LiHe⁴⁺ at a bond length of 2, lowest π state: bounding the electron's mean position along the axis from both sides by a moment bootstrap

An electron moves around two fixed nuclei on the z axis: A, of charge 3, at z = −1, and B, of charge 2, at z = 1. Its distances are a from A and b from B. E is the lowest level with angular momentum 1 about the z axis. In atomic units, without the constant Coulomb energy between A and B,
  H = −∇²/2 + V, with V = −3/a − 2/b.
Take it as known from a trial state that E ≤ −2.0682. The trial state's other means are not bounds, however. The task is to bound the electron's mean position along the axis in the exact state, without a basis set.

Use the prolate spheroidal coordinates λ = (a + b)/2 and μ = (a − b)/2, and let p = λ² − μ², so that λ ≥ 1, −1 ≤ μ ≤ 1 and V = μ/p − 5λ/p. The lowest state is unique and has no nodes beyond those that its symmetry forces, so it is χ times a function of λ and μ, where χ = x + iy. As ∇²χ = 0, ∇²(χf) = χΔf, where Δf = ∇²f + 2∇χ·∇f/χ. Then
  |∇λ|² = (λ² − 1)/p, |∇μ|² = (1 − μ²)/p, ∇λ·∇μ = 0, Δλ = 4λ/p, Δμ = −4μ/p.
The quantity to bound is the mean of O = λμ. In the trial state, which comes from a large variational calculation, this mean is about −0.48 (computed).

Let ψ be the lowest state, ⟨X⟩ the mean of X with weight |ψ|², and g = ∇ ln(ψ/χ). For any function f, ⟨f(H − E)⟩ = 0, which after integrating by parts reads
  ⟨f|g|²/2 + f(V − E) − Δf/4⟩ = 0.
For any vector field Y, integrating by parts gives
  ⟨Y·g + div Y/2⟩ = 0,
where div includes the weight |χ|², so that div(h∇v) = ∇h·∇v + hΔv. Here Y and ∇f must stay bounded near the charges, have no jumps, and grow at most like a power, so that no boundary term is left. The bootstrap keeps a few of these identities, forgets that they come from a wave function, and allows any probability distribution of the configuration and of g that satisfies them. The bound is the most extreme mean of any allowed distribution. An identity that this distribution already satisfies can't improve it alone. One that it violates may not either, if other distributions tie with it. To prove a bound, add the identities with multipliers, so that f and Y become sums. Completing the square in g gives
  ⟨f(V − E) − Δf/4 + div Y/2 − |Y|²/(2f)⟩ ≤ 0, provided that f ≥ 0.
As f ≥ 0, this stays true with E raised to −2.0682. Call the function in these brackets U. Then if O + U ≥ C everywhere, ⟨O⟩ ≥ C, and if O − U ≤ C everywhere, ⟨O⟩ ≤ C. “Proved” means that this was verified rigorously for all configurations by Bernstein subdivision. Proved bounds are rounded outwards. Limits are for ε → 0⁺, and a vanishing probability can still add to a mean that is large there. The distributions are rounded, so they meet even the kept identities only to within about 3% of their terms.

Each round scans a list of 26 simple identities (27 for the upper bound) for single additions, taking each f with its matching Y. It also looks for groups, by adding all the identities up to some degree and, if they gain, dropping the least useful in turn. It sets aside additions that gain too little, are numerically doubtful, or would bring more than 6 new identities or 14 in all. Of the rest it keeps the one with the largest estimate of ln(old gap/new gap)/(n + 1), even if another has a better bound. Here n is the number of identities added, and the gap is to the trial state's mean of O. Any other additions shown are picked afterwards, and only if their bounds are worse and don't nearly tie. The tests on the distributions also come afterwards, and play no part in the choice.

First the lower bound. Start with (1) and (2):
  (1) f = 1: ⟨|g|²⟩/2 + ⟨μ/p⟩ − 5⟨λ/p⟩ − E = 0.
  (2) Y = ∇λ: ⟨∇λ·g⟩ + 2⟨λ/p⟩ = 0.
No bound is found with these alone, so the search first adds (3) and (4):
  (3) Y = μ∇μ: ⟨μ∇μ·g⟩ + ⟨1/p⟩/2 − 5⟨μ²/p⟩/2 = 0.
  (4) f = λ: ⟨λ|g|²⟩/2 − ⟨λ/p⟩ − 5⟨λ²/p⟩ + ⟨λμ/p⟩ − E⟨λ⟩ = 0.
With f = 0.8 + 0.5λ and Y = 3∇λ − 4μ∇μ, ⟨O⟩ ≥ −1.77 is proved.
The allowed distribution with the smallest ⟨O⟩ is about this one (computed), which no wave function has:
  probability 0.66 at λ = 1.54, μ = −0.58 (0.96 from A), with g = −1.91∇λ − 1.48∇μ
  probability 0.34 at λ = 3.3, μ = −1 (on the axis, 2.3 from A), with g = −1.22∇λ − 1.63∇μ

Round 1. Some of the candidate identities, tested on this distribution with E = −2.0682:
  (5) Y = λ²∇μ: ⟨λ²∇μ·g⟩ − 2⟨λ²μ/p⟩ = 0.
    Here the left side is −0.76 + 1.64 ≈ 0.88.
  (6) f = μ: ⟨μ|g|²⟩/2 + ⟨μ/p⟩ − 5⟨λμ/p⟩ + ⟨μ²/p⟩ − E⟨μ⟩ = 0.
    Here the left side is −0.86 − 0.22 + 2.02 + 0.14 − 1.49 ≈ −0.41.
  (7) Y = μ∇λ: ⟨μ∇λ·g⟩ + 2⟨λμ/p⟩ = 0.
    Here the left side is 0.908 − 0.806 ≈ 0.102.
  (8) Y = λ∇λ: ⟨λ∇λ·g⟩ + 5⟨λ²/p⟩/2 − ⟨1/p⟩/2 = 0.
    Here the left side is −2.68 + 2.86 − 0.18 ≈ 0.00.
  (9) Y = λ∇μ: ⟨λ∇μ·g⟩ − 2⟨λμ/p⟩ = 0.
    Here the left side is −0.490 + 0.806 ≈ 0.316.
  (10) Y = ∇μ: ⟨∇μ·g⟩ − 2⟨μ/p⟩ = 0.
    Here the left side is −0.318 + 0.445 ≈ 0.127.
Adding identities to those kept so far would give (computed):
  (5): ⟨O⟩ ≥ −1.29
  (6) and (7): ⟨O⟩ ≥ −1.48
  (6), (7), (8) and (9): ⟨O⟩ ≥ −0.75
  (10): ⟨O⟩ ≥ −1.40
Keep (6), (7), (8) and (9). Leaving one of them out would give, for example (computed):
  (6), (7) and (8) alone: ⟨O⟩ ≥ −1.35
  (6), (7) and (9) alone: ⟨O⟩ ≥ −0.94
With f = 1.95 + 1.74λ − 2.86μ and Y = (4.9 + 3λ − 4μ)∇λ + (2.4λ − 5.3μ)∇μ, ⟨O⟩ ≥ −0.76 is proved.
The allowed distribution with the smallest ⟨O⟩ is about this one (computed), which no wave function has:
  probability 0.483 at λ = 1.7, μ = −0.67 (1.0 from A), with g = −1.86∇λ − 1.12∇μ
  probability 0.35 at λ = 1.5, μ = 0.1 (1.4 from B), with g = −2.11∇λ − 0.718∇μ
  probability 0.11 at λ = 1.66, μ = −0.59 (1.1 from A), with g = −1.88∇λ − 1.09∇μ
  probability 0.049 at λ = 1.74, μ = 0.78 (0.96 from B), with g = −2.55∇λ − 0.015∇μ
  probability 0.008 at λ = 2, μ = −1 (on the axis, 1.0 from A), with g = −1.8∇λ − 1.22∇μ
  probability 0.2ε at λ = 1/ε + 1, μ = −1 (far away, on the axis, on the side of A), with g = −1.72∇λ − 1.38∇μ

Round 2. Some of the candidate identities, tested on this distribution with E = −2.0682:
  (10) as above.
    Here the left side is −0.266 + 0.262 ≈ −0.004.
  (11) f = λ³: ⟨λ³|g|²⟩/2 + 3⟨λ/p⟩/2 − 9⟨λ³/p⟩/2 − 5⟨λ⁴/p⟩ + ⟨λ³μ/p⟩ − E⟨λ³⟩ = 0.
    Here the left side tends to +∞.
  (12) Y = λ³∇λ: ⟨λ³∇λ·g⟩ + 7⟨λ⁴/p⟩/2 − 3⟨λ²/p⟩/2 = 0.
    Here the left side tends to −∞.
  (13) Y = λμ∇μ: ⟨λμ∇μ·g⟩ + ⟨λ/p⟩/2 − 5⟨λμ²/p⟩/2 = 0.
    Here the left side is 0.154 + 0.344 − 0.516 ≈ −0.018.
Adding identities to those kept so far would give (computed):
  (10): ⟨O⟩ ≥ −0.716
  (11) and (12): ⟨O⟩ ≥ −0.610
  (13): ⟨O⟩ ≥ −0.745
Keep (11) and (12). Leaving one of them out would give, for example (computed):
  (11) alone: ⟨O⟩ ≥ −0.615
With f = 5.22 + 1.65λ − 3.8μ + 0.009λ³ and Y = (9.43 + 3.8λ − 6μ − 0.018λ³)∇λ + (3.5λ − 8.27μ)∇μ, ⟨O⟩ ≥ −0.614 is proved.
The allowed distribution with the smallest ⟨O⟩ is about this one (computed), which no wave function has:
  probability 0.429 at λ = 1.55, μ = −0.39 (1.2 from A), with g = −1.89∇λ − 0.931∇μ
  probability 0.34 at λ = 1.68, μ = 0.27 (1.4 from B), with g = −2.01∇λ − 0.52∇μ
  probability 0.2 at λ = 2.85, μ = −0.86 (2.0 from A), with g = −1.87∇λ − 1.28∇μ
  probability 0.031 at λ = 1.05, μ = −0.84 (0.21 from A), with g = −1.82∇λ − 1.05∇μ

Round 3. Some of the candidate identities, tested on this distribution with E = −2.0682:
  (14) f = λμ: ⟨λμ|g|²⟩/2 + ⟨λμ²/p⟩ − 5⟨λ²μ/p⟩ − E⟨λμ⟩ = 0.
    Here the left side is −0.98 + 0.18 + 1.73 − 1.29 ≈ −0.36.
  (15) Y = λμ∇λ: ⟨λμ∇λ·g⟩ + 5⟨λ²μ/p⟩/2 − ⟨μ/p⟩/2 = 0.
    Here the left side is 0.997 − 0.865 + 0.065 ≈ 0.197.
  (10) as above.
    Here the left side is −0.243 + 0.260 ≈ 0.017.
  (16) f = λ²: ⟨λ²|g|²⟩/2 + ⟨1/p⟩/2 − 5⟨λ²/p⟩/2 − 5⟨λ³/p⟩ + ⟨λ²μ/p⟩ − E⟨λ²⟩ = 0.
    Here the left side is 5.5 + 0.2 − 2.8 − 10.1 − 0.3 + 7.5 ≈ 0.0.
  (17) Y = λ²∇λ: ⟨λ²∇λ·g⟩ + 3⟨λ³/p⟩ − ⟨λ/p⟩ = 0.
    Here the left side is −5.44 + 6.04 − 0.66 ≈ −0.06.
Adding identities to those kept so far would give (computed):
  (14) and (15): ⟨O⟩ ≥ −0.556
  (10): ⟨O⟩ ≥ −0.579
  (16) and (17): ⟨O⟩ ≥ −0.584
Keep (14) and (15). Leaving one of them out would give, for example (computed):
  (15) alone: ⟨O⟩ ≥ −0.581
  (14) alone: ⟨O⟩ ≥ −0.572
With f = 4.917 + 0.89λ − 2.087μ − 0.65λμ + 0.005λ³ and Y = (8.53 + 2.3λ − 4μ − 0.8λμ − 0.01λ³)∇λ + (3.2λ − 6.3μ)∇μ, ⟨O⟩ ≥ −0.559 is proved.
One more round was tried, but did not end in a better proved bound.

Now the upper bound. Start with (1) and (2).
No bound is found with these alone, so the search first adds (3) and (4).
With f = 2.8 + 0.6λ and Y = 7∇λ − 5μ∇μ, ⟨O⟩ ≤ 0.61 is proved.
The allowed distribution with the largest ⟨O⟩ is about this one (computed), which no wave function has:
  probability 0.49 at λ = 1.39, μ = −0.48 (0.91 from A), with g = −1.93∇λ − 0.66∇μ
  probability 0.35 at λ = 2.12, μ = 0.59 (1.5 from B), with g = −1.72∇λ + 0.724∇μ
  probability 0.16 at λ = 3, μ = 1 (on the axis, 2.0 from B), with g = −1.52∇λ + 1.09∇μ

Round 1. Some of the candidate identities, tested on this distribution with E = −2.0682:
  (6) as above.
    Here the left side is 0.188 − 0.068 + 0.133 + 0.116 + 0.272 ≈ 0.641.
  (8) as above.
    Here the left side is −2.53 + 2.79 − 0.20 ≈ 0.06.
  (15) as above.
    Here the left side is −1.02 + 0.34 + 0.03 ≈ −0.65.
  (10) as above.
    Here the left side is −0.106 + 0.137 ≈ 0.031.
  (7) as above.
    Here the left side is −0.294 − 0.053 ≈ −0.347.
Adding identities to those kept so far would give (computed):
  (6) and (8): ⟨O⟩ ≤ 0.08
  (15): ⟨O⟩ ≤ 0.43
  (10): no gain (meaning under about 1% of what is left to gain)
  (6) and (7): ⟨O⟩ ≤ 0.25
Keep (6) and (8). Leaving one of them out would give, for example (computed):
  (6) alone: ⟨O⟩ ≤ 0.25
  (8) alone: ⟨O⟩ ≤ 0.56
With f = 1.3 + 1.07λ + 0.9μ and Y = (3.2 + 1.6λ)∇λ − 2.7μ∇μ, ⟨O⟩ ≤ 0.1 is proved.
The allowed distribution with the largest ⟨O⟩ is about this one (computed), which no wave function has:
  probability 0.62 at λ = 1.57, μ = −0.53 (1.0 from A), with g = −2.28∇λ − 0.57∇μ
  probability 0.24 at λ = 1.43, μ = 0.23 (1.2 from B), with g = −1.81∇λ + 0.2∇μ
  probability 0.14 at λ = 2.43, μ = 1 (on the axis, 1.4 from B), with g = −1.48∇λ + 0.562∇μ
  probability 0.18ε at λ = 1/ε + 1, μ = 1 (far away, on the axis, on the side of B), with g = −1.5∇λ

Round 2. Some of the candidate identities, tested on this distribution with E = −2.0682:
  (15) as above.
    Here the left side is −0.059 − 0.364 + 0.047 ≈ −0.376.
  (10) as above.
    Here the left side is −0.094 + 0.188 ≈ 0.094.
  (5) as above.
    Here the left side is −0.240 + 0.291 ≈ 0.051.
Adding identities to those kept so far would give (computed):
  (15): ⟨O⟩ ≤ −0.04
  (10): ⟨O⟩ ≤ 0.06
  (5): no gain
Keep (15). With f = 2.93 + 0.75λ + 0.4μ and Y = (5.6 + 1.4λ − 0.5λμ)∇λ − 4μ∇μ, ⟨O⟩ ≤ −0.02 is proved.
The allowed distribution with the largest ⟨O⟩ is about this one (computed), which no wave function has:
  probability 0.487 at λ = 1.38, μ = −0.41 (0.97 from A), with g = −2.06∇λ − 0.43∇μ
  probability 0.36 at λ = 1.9, μ = 0.53 (1.4 from B), with g = −1.7∇λ + 0.46∇μ
  probability 0.12 at λ = 2.4, μ = −1 (on the axis, 1.4 from A), with g = −2.35∇λ − 0.924∇μ
  probability 0.033 at λ = 3, μ = 1 (on the axis, 2.0 from B), with g = −1.49∇λ + 0.717∇μ
  probability 0.078ε at λ = 1/ε + 1, μ = 1 (far away, on the axis, on the side of B), with g = −1.2∇λ

Round 3. Some of the candidate identities, tested on this distribution with E = −2.0682:
  (10) as above.
    Here the left side is −0.065 + 0.158 ≈ 0.093.
  (18) Y = μ²∇μ: ⟨μ²∇μ·g⟩ + ⟨μ/p⟩ − 3⟨μ³/p⟩ = 0.
    Here the left side is −0.0068 − 0.0788 + 0.0730 ≈ −0.0126.
  (16) as above.
    Here the left side tends to +∞.
  (14) as above.
    Here the left side is −0.527 + 0.196 + 0.601 − 0.050 ≈ 0.220.
  (19) f = λ²μ: ⟨λ²μ|g|²⟩/2 + ⟨μ/p⟩/2 − 3⟨λ²μ/p⟩/2 − 5⟨λ³μ/p⟩ + ⟨λ²μ²/p⟩ − E⟨λ²μ⟩ = 0.
    Here the left side tends to +∞.
  (20) Y = λ²μ∇λ: ⟨λ²μ∇λ·g⟩ + 3⟨λ³μ/p⟩ − ⟨λμ/p⟩ = 0.
    Here the left side tends to −∞.
  (21) f = μ²: ⟨μ²|g|²⟩/2 − ⟨1/p⟩/2 + 5⟨μ²/p⟩/2 − 5⟨λμ²/p⟩ + ⟨μ³/p⟩ − E⟨μ²⟩ = 0.
    Here the left side is 0.579 − 0.209 + 0.267 − 0.978 − 0.024 + 0.695 ≈ 0.330.
  (22) Y = μ²∇λ: ⟨μ²∇λ·g⟩ + 2⟨λμ²/p⟩ = 0.
    Here the left side is −0.554 + 0.391 ≈ −0.163.
Adding identities to those kept so far would give (computed):
  (18): no gain
  (10), (14), (16) and (18): ⟨O⟩ ≤ −0.39
  (10): ⟨O⟩ ≤ −0.09
  (19) and (20): no gain
  (21) and (22): ⟨O⟩ ≤ −0.13
Keep (10), (14), (16) and (18). Leaving one of them out would give, for example (computed):
  (10), (16) and (18) alone: ⟨O⟩ ≤ −0.33
  (10), (14) and (18) alone: ⟨O⟩ ≤ −0.25
With f = 9.918 + 0.5λ + 0.19μ + 0.12λ² + 1.4λμ and Y = (16.32 + 2.6λ + 2.3λμ)∇λ + (5.7 − 8μ − 3μ²)∇μ, ⟨O⟩ ≤ −0.382 is proved.
The allowed distribution with the largest ⟨O⟩ is left out, because once rounded it would make an addition that gains look useless.

Round 4. Some of the candidate identities:
  (23) Y = λμ²∇μ: ⟨λμ²∇μ·g⟩ + ⟨λμ/p⟩ − 3⟨λμ³/p⟩ = 0.
Adding identities to those kept so far would give (computed):
  (23): ⟨O⟩ ≤ −0.423
  (5): ⟨O⟩ ≤ −0.394
  (17): ⟨O⟩ ≤ −0.388
  (9): ⟨O⟩ ≤ −0.396
Keep (23). With f = 8.904 + 0.29λ + 0.02μ + 0.13λ² + 2.3λμ and Y = (14.46 + 2.2λ + 4.1λμ)∇λ + (5.5 − 6.1μ − 1.5μ² − 1.3λμ²)∇μ, ⟨O⟩ ≤ −0.42 is proved.

Together, −0.559 ≤ ⟨O⟩ ≤ −0.42.